Free energy of the lattice gas on the kagome lattice with two types of bond

The infinite kagome lattice has sites A, B and C in each cell (x,y). With a bare letter meaning cell 0, the bonds of type 1 are the translates of A–B, A–C and B–C; those of type 2 are the translates of A–B(−1,0), A–C(0,−1) and B–C(1,−1). Each site holds n = 0 or 1 particles. The Boltzmann weight has a factor (1/8)^(nᵢnⱼ) for each bond of type 1, 5^(nᵢnⱼ) for each bond of type 2 and 2^nᵢ for each site. Z sums these weights on a box of N sites with free boundaries. Bound p = lim (ln Z)/N, which is −βf per site.

Bounds are rounded outwards (lower ones down, upper ones up). Gaps and percentages come from the printed numbers.

Label sublattices by x − y mod 3, and give the states 0, 1 independent probabilities (1/5, 4/5) on A₀, A₂, B₁, B₂, C₀ and C₁; (10/11, 1/11) on A₁, B₀ and C₂. By Gibbs–Bogoliubov, p is at least any state's entropy plus its mean log weight, here 0.43515 + 0.26182 ln(1/8) + 0.42942 ln 5 + (31/55) ln 2, so p ≥ 0.9725.

Order the sites by y, then x, then letter, and write the weight as a product of one factor W per site, which depends on that site and on a few earlier ones, its shield. Summing over the last site turns its W into a number R(shield), and so on backwards, so each site multiplies Z by between min R and max R. Moving a positive factor from some sites in one W to their translates in another leaves p unchanged, and can make R more even. Each site is numbered 0, and its shield 1, 2, … is the first k of its list.
A: B(−1,0), C(0,−1), C(1,−1), C(−1,0), C(2,−1), C(−2,0), C(3,−1), C(−3,0), C(4,−1), C(−4,0)
B: A, C(1,−1), C(2,−1), C(−1,0), C(3,−1), C(−2,0), C(4,−1), C(−3,0), C(5,−1), C(−4,0)
C: B, A, C(−1,0), C(2,−1), C(−2,0), C(1,−1), C(3,−1), C(−3,0), C(4,−1), C(−4,0)

With nothing moved, only the sites that interact with site 0 matter.
A: W = 5^(n₀n₁ + n₀n₂) · 2^n₀, so R(00) = 1 + 2 = 3, R(01) = R(10) = 1 + 10 = 11, R(11) = 1 + 50 = 51.
B: W = (1/8)^(n₀n₁) · 5^(n₀n₂) · 2^n₀, so R(00) = 1 + 2 = 3, R(01) = 1 + 10 = 11, R(10) = 1 + 1/4 = 5/4, R(11) = 1 + 5/4 = 9/4.
C: W = (1/8)^(n₀n₁ + n₀n₂) · 2^n₀, so R(00) = 1 + 2 = 3, R(01) = R(10) = 1 + 1/4 = 5/4, R(11) = 1 + 1/32 = 33/32.
Hence 3 × 5/4 × 33/32 ≤ e^(3p) ≤ 51 × 11 × 3, and 0.450 ≤ p ≤ 2.477.

At k = 2, move factors from 1 of A to 0 of B; 2 of A to 0 of C; 1 of B to 0 of A; 2 of B to 0 of C; 2 of C to 0 of A; 1 of C to 0 of B and 1,2 of C to 0,1 of B.
A: W = 5^(−n₀ + n₀n₁ + n₀n₂) · 2^n₀ · (7/16)^(n₁ + n₂) · (6/11)^n₀, so R(00) = 1 + 0.218 = 1.218, R(01) = R(10) = 0.4375 + 0.4773 = 0.9148, R(11) = 0.191 + 1.044 = 1.235.
B: W = (1/8)^(n₀n₁) · 5^(−n₀ + n₀n₂) · 2^n₀ · (16/7)^n₀ · (11/6)^n₁ · (3/7)^n₂ · (5/2)^(n₀n₁), so R(00) = 1 + 32/35 = 67/35, R(01) = 3/7 + 96/49 = 117/49, R(10) = 11/6 + 11/21 = 33/14, R(11) = 11/14 + 55/49 = 187/98.
C: W = (1/8)^(n₀n₁ + n₀n₂) · 2^n₀ · (16/7)^n₀ · (7/3)^n₀ · 5^(n₁ + n₂) · (2/5)^(n₁n₂), and R = 1 + 32/3 = 35/3 always.
Hence, rounding outwards, 0.9147 × 187/98 × 35/3 ≤ e^(3p) ≤ 1.236 × 117/49 × 35/3, and 1.004 ≤ p ≤ 1.180.

Next, arbitrary moved factors are optimized for each side separately, the lower one by a local search. The upper bound is then the Markov entropy decomposition, which replaces the entropy per site by that of a site given its shield. Gaps are relative to Δ = p − 0.9222, the gain over uniformly random states, which is 0.190 at the midpoint of the best bounds.
k | shield states | p ≥ | p ≤ | gap/Δ | time
2 | 12 | 1.067 | 1.155 | 46% | 0.08 s
3 | 24 | 1.103 | 1.123 | 11% | 0.07 s
4 | 48 | 1.1089 | 1.1156 | 3.5% | 0.07 s
5 | 96 | 1.1103 | 1.1143 | 2.1% | 0.1 s
6 | 192 | 1.1118 | 1.1135 | 0.89% | 0.1 s
7 | 384 | 1.11259 | 1.11276 | 0.089% | 0.2 s
8 | 768 | 1.11260 | 1.11276 | 0.084% | 0.7 s
9 | 1,536 | 1.112661 | 1.112688 | 0.014% | 3 s
10 | 3,072 | 1.112668 | 1.112681 | 0.0068% | 26 s

Adding C(3,−1) for A, C(4,−1) for B and C(3,−1) for C at k = 7 divides the gap by 10. The Bethe approximation, 1.1333, lies 11% of Δ above the best upper bound. At k = 7, the upper bound is 2.477 with nothing moved, 1.3003 with one-site factors, 1.11401 with pairs, 1.11299 with triples and 1.11276 with four-site factors, as with all factors.

The local distribution that attains the k = 10 upper bound has, uncertified, ⟨nᵢnⱼ⟩ = 0.213 on type 1, ⟨nᵢnⱼ⟩ = 0.405 on type 2 and ⟨nᵢ⟩ = 0.531, against 0.262, 0.429 and 0.564 in the product state. With the weight 2^(nᵢ) changed to w^(nᵢ), the bounds on p are these.
w | product state ≥ | k = 7 ≥ | k = 7 ≤
5/4 | 0.739 | 0.87837 | 0.87854
3/2 | 0.819 | 0.96554 | 0.96571
5/3 | 0.871 | 1.01804 | 1.01821
2 | 0.972 | 1.11259 | 1.11276
5/2 | 1.101 | 1.23461 | 1.23478
3 | 1.211 | 1.33935 | 1.33954
5 | 1.536 | 1.65612 | 1.65632